Casimir bounds for spins 1/2 on a 13-site fragment of the face-centred cubic lattice

All 13 sites have spin s = 1/2. H = Σ J Sᵢ·Sⱼ over 34 bonds:
J = 1 on 1–2, 1–3, 1–4, 1–5, 2–4, 2–6, 2–7, 2–9, 3–5, 3–7, 3–8, 3–10, 4–6, 4–7, 4–11, 5–7, 5–8, 5–12, 6–9, 6–11, 7–9, 7–10, 7–11, 7–12, 8–10, 8–12, 9–11, 9–13, 10–12, 10–13, 11–13, 12–13
J = −1 on 1–7, 7–13
Bound E₀, the lowest of its 8192 energies, by splitting H into solvable pieces.

Bounds are rounded outwards (lower ones down, upper ones up). Gaps, the slack and its shares come from the printed numbers.

If H is a sum of pieces, E₀ is at least the sum of their lowest eigenvalues. S(A) sums the spins on the sites A, so S(A)² = Σ s(s+1) + 2Σ Sᵢ·Sⱼ. Two such spins of sizes a and b, coupled to c (written a ⊗ b → c), have S(A)·S(B) = [c(c+1) − a(a+1) − b(b+1)]/2. Images are under the 16 symmetries generated by (3 5)(10 12), (2 3)(4 5)(6 8)(9 10)(11 12) and (1 13)(2 9)(3 10)(4 11)(5 12).

Minimizing each bond, E₀ ≥ −32×(1/2)×(1/2 + 1) − 2×(1/2)×(1/2) = −24.5. That would need S₇·S(2,3,4,5,9,10,11,12) = −8×0.75 = −6, below its minimum −2.5.

A star is a site with some of its neighbours. A linear program shares the couplings among stars:
  0.5 S₇·S(2,3,4,5,9,10,11,12) ≥ −0.5×(1/2)×(4 + 1) = −1.25
  0.5 S₂·S(1,4,6,7,9) ≥ −0.5×(1/2)×(5/2 + 1) = −0.875 [8 images]
  0.5 S₁·S(2,3,4,5) ≥ −0.5×(1/2)×(2 + 1) = −0.75; likewise S₁₃·S(9,10,11,12)
  0.5 S₆·S(2,4,9,11) ≥ −0.5×(1/2)×(2 + 1) = −0.75; likewise S₈·S(3,5,10,12)
  −S₁·S₇ ≥ −(1/2)×(1/2) = −0.25; likewise S₇·S₁₃
Pairs in several pieces get their full J: 2×0.5 = 1 on 1–2, 2–4, 2–6, 2–7, 2–9 (and pairs equivalent by symmetry). So E₀ ≥ −1.25 − 8×0.875 − 2×0.75 − 2×0.75 − 2×0.25 = −11.75. No weights do better: ⟨Sᵢ·Sⱼ⟩ = −0.375 on 1–2, 2–6; 0.25 on 1–7; −0.25 on 2–4; −0.3125 on 2–7; −0.4375 on 2–9 (and images) obeys all such inequalities at this energy. But it makes S(2,6,9)² = 2.25 + 2×(−2×0.375 − 0.4375) = −0.125, below its minimum 0.75.

Adding triangles and tetrahedra:
  S₇·S(2,3,4,5,9,10,11,12) ≥ −(1/2)×(4 + 1) = −2.5
  0.5 S(1,2,4)² ≥ 0.5×(1/2)×(3/2) = 0.375; likewise S(1,3,5)², S(9,11,13)² and S(10,12,13)²
  0.5 S(2,6,9)² ≥ 0.5×(1/2)×(3/2) = 0.375; likewise S(3,8,10)², S(4,6,11)² and S(5,8,12)²
  −S₁·S₇ ≥ −(1/2)×(1/2) = −0.25; likewise S₇·S₁₃
Subtract the squares' s(s+1) terms, 12×0.75 = 9. So E₀ ≥ −2.5 + 4×0.375 + 4×0.375 − 2×0.25 − 9 = −9. Bicliques such as S(1,7)·S(2,3,4,5) gain nothing.

S(A)², S(B)² and S(A)·S(B) commute, so mixed pieces are solvable too, bonded or not:
  −(1/6) S₁·S(6,7,9,11,13) + (1/12) S(6,7,9,11,13)² is least at 1/2 ⊗ 1/2 → 1: −(1/6)×(1/4) + (1/12)×(3/4) = 1/48 [4 images]
  (1/2) S₂·S(1,4,6,7,9) + (1/12) S(1,4,6,7,9)² is least at 1/2 ⊗ 3/2 → 1: (1/2)×(−5/4) + (1/12)×(15/4) = −5/16 [8 images]
  (1/6) S₁·S(2,3,4,5) ≥ −(1/6)×(1/2)×(2 + 1) = −1/4; likewise S₁₃·S(9,10,11,12)
  −(4/3) S₇·S(1,13) + (1/3) S(1,13)² is least at 1/2 ⊗ 1 → 3/2: −(4/3)×(1/2) + (1/3)×2 = 0
  −(1/3) S₁·S₆ ≥ −(1/3)×(1/2)×(1/2) = −1/12; likewise S₁·S₈, S₆·S₁₃ and S₈·S₁₃
  −(1/3) S₁·S₇ ≥ −(1/3)×(1/2)×(1/2) = −1/12; likewise S₇·S₁₃
  −(1/6) S₂·S₄ ≥ −(1/6)×(1/2)×(1/2) = −1/24; likewise S₃·S₅, S₉·S₁₁ and S₁₀·S₁₂
  −(1/3) S₂·S₁₁ ≥ −(1/3)×(1/2)×(1/2) = −1/12; likewise S₃·S₁₂, S₄·S₉ and S₅·S₁₀
  −S₆·S₇ ≥ −(1/2)×(1/2) = −1/4; likewise S₇·S₈
Pairs in several pieces get their full J: 1/2 + 3×1/6 = 1 on 1–2, 2–6, 2–7; 3×1/6 − 1/6 − 1/3 = 0 on 1–6; 6×1/6 − 2×1/6 − 1/3 − 4/3 = −1 on 1–7; 1/6 − 1/6 = 0 on 1–9; 2/3 − 4×1/6 = 0 on 1–13; 2×1/2 + 1/6 − 1/6 = 1 on 2–4; 2×1/2 = 1 on 2–9; 2×1/6 − 1/3 = 0 on 2–11; 6×1/6 − 1 = 0 on 6–7 (and pairs equivalent by symmetry). Subtract the squares' s(s+1) terms, (17/3)×(3/4) = 17/4. So E₀ ≥ 4×1/48 − 8×5/16 − 2×1/4 − 4×1/12 − 2×1/12 − 4×1/24 − 4×1/12 − 2×1/4 − 17/4 = −26/3.

Any state's mean energy bounds E₀ from above. A collinear state with 2, 3, 4, 5, 9, 10, 11, 12 down frustrates 2–4, 2–9, 3–5, 3–10, 4–11, 5–12, 9–11, 10–12 and gives −26×0.25 + 8×0.25 = −4.5. In a coupled state Sᵢ acts as gᵢS(A) (projection theorem), with g = 1 at first. Joining A to B adds the energy K times the product S(A)·S(B), where K = Σ J gᵢgⱼ over the bonds between them:
  Align S(1,6,7,13) to 2: g = 1/4, inner bonds −2×1×0.25 = −0.5.
  Align S(2,11) to 1: g = 1/2.
  Align S(3,12) to 1: g = 1/2.
  Align S(4,9) to 1: g = 1/2.
  Align S(5,10) to 1: g = 1/2.
  S(2,11) with S(4,9), 1 ⊗ 1 → 1: product (2 − 2 − 2)/2 = −1, K = 4×1×(1/2)×(1/2) = 1, energy −1; g scales by 1/2 and 1/2.
  S(1,6,7,13) with S(2,4,9,11), 2 ⊗ 1 → 1: product (2 − 6 − 2)/2 = −3, K = 12×1×(1/4)×(1/4) = 0.75, energy −2.25; g scales by (6 − 3)/2 = 3/2 and −1/2.
  S(1,2,4,6,7,9,11,13) with S₈, 1 ⊗ 1/2 → 3/2: product (3.75 − 2 − 0.75)/2 = 0.5, K = 0, energy 0; g scales by (2 + 0.5)/3.75 = 2/3 and 1/3.
  S(3,12) with S(5,10), 1 ⊗ 1 → 1: product (2 − 2 − 2)/2 = −1, K = 4×1×(1/2)×(1/2) = 1, energy −1; g scales by 1/2 and 1/2.
  S(1,2,4,6,7,8,9,11,13) with S(3,5,10,12), 3/2 ⊗ 1 → 1/2: product (0.75 − 3.75 − 2)/2 = −2.5, K = 8×1×(1/4)×(1/4) + 4×1×(1/4)×(1/3) = 5/6, energy −25/12.
So E₀ ≤ −0.5 − 2×1 − 2.25 − 25/12 = −41/6, with S = 1/2.

method | certified E₀ | relative gap to −7.1682
34 bonds | ≥ −24.5000 | 242%
+ 1295 stars | ≥ −11.7500 | 64%
+ 32 triangles and tetrahedra | ≥ −9.0000 | 26%
+ 114 bicliques | ≥ −9.0000 | 26%
31 pieces as above | ≥ −8.6667 | 21%
best mixed pieces found on pairs, ≤ 6 connected sites, stars or bicliques (0.3 s) | ≥ −8.1484 | 14%
SDP, ⟨O†O⟩ ≥ 0 for O linear in the spins (15 moments, <0.1 s) | ≥ −14.2501 | 98.8%
SDP, O quadratic (234 moments, 0.2 s) | ≥ −7.5440 | 5.2%
collinear | ≤ −4.5000 | 37%
coupled | ≤ −6.8333 | 4.7%
diagonalization (blocks ≤ 572, 0.2 s) | −7.1683 to −7.1682 | 0

Uncertified ⟨Sᵢ·Sⱼ⟩, averaged over images, in one of the degenerate ground states (coupled state in brackets): −0.298 (−0.172) on 1–2, 0.218 (0.250) on 1–7, −0.0003 (−0.250) on 2–4, −0.297 (−0.198) on 2–6, −0.234 (−0.172) on 2–7, −0.025 (−0.250) on 2–9. The last split's slack, −7.1682 + 8.6667 = 1.4985, divides among its pieces by how far their means in that state (from unrounded correlations) exceed their minima:
piece | mean | minimum | share with images
0.5 S₂·S(1,4,6,7,9) + (1/12) S(1,4,6,7,9)² | −0.2216 | −0.3125 | 49%
−(1/6) S₁·S(6,7,9,11,13) + (1/12) S(6,7,9,11,13)² | 0.092 | 1/48 | 19%
−(1/6) S₂·S₄ | 0.0001 | −1/24 | 11%
(1/6) S₁·S(2,3,4,5) | −0.199 | −0.25 | 7%
−(1/3) S₁·S₆ | −0.063 | −1/12 | 5%
−S₆·S₇ | −0.219 | −0.25 | 4%
−(1/3) S₂·S₁₁ | −0.072 | −1/12 | 3%
−(1/3) S₁·S₇ | −0.073 | −1/12 | 1%
−(4/3) S₇·S(1,13) + (1/3) S(1,13)² | 0.0089 | 0 | 1%

Diagonalization finds S = 1/2 for the ground state. It puts other total spins, led by 3/2, above −6.7648, so at least 0.4034 higher.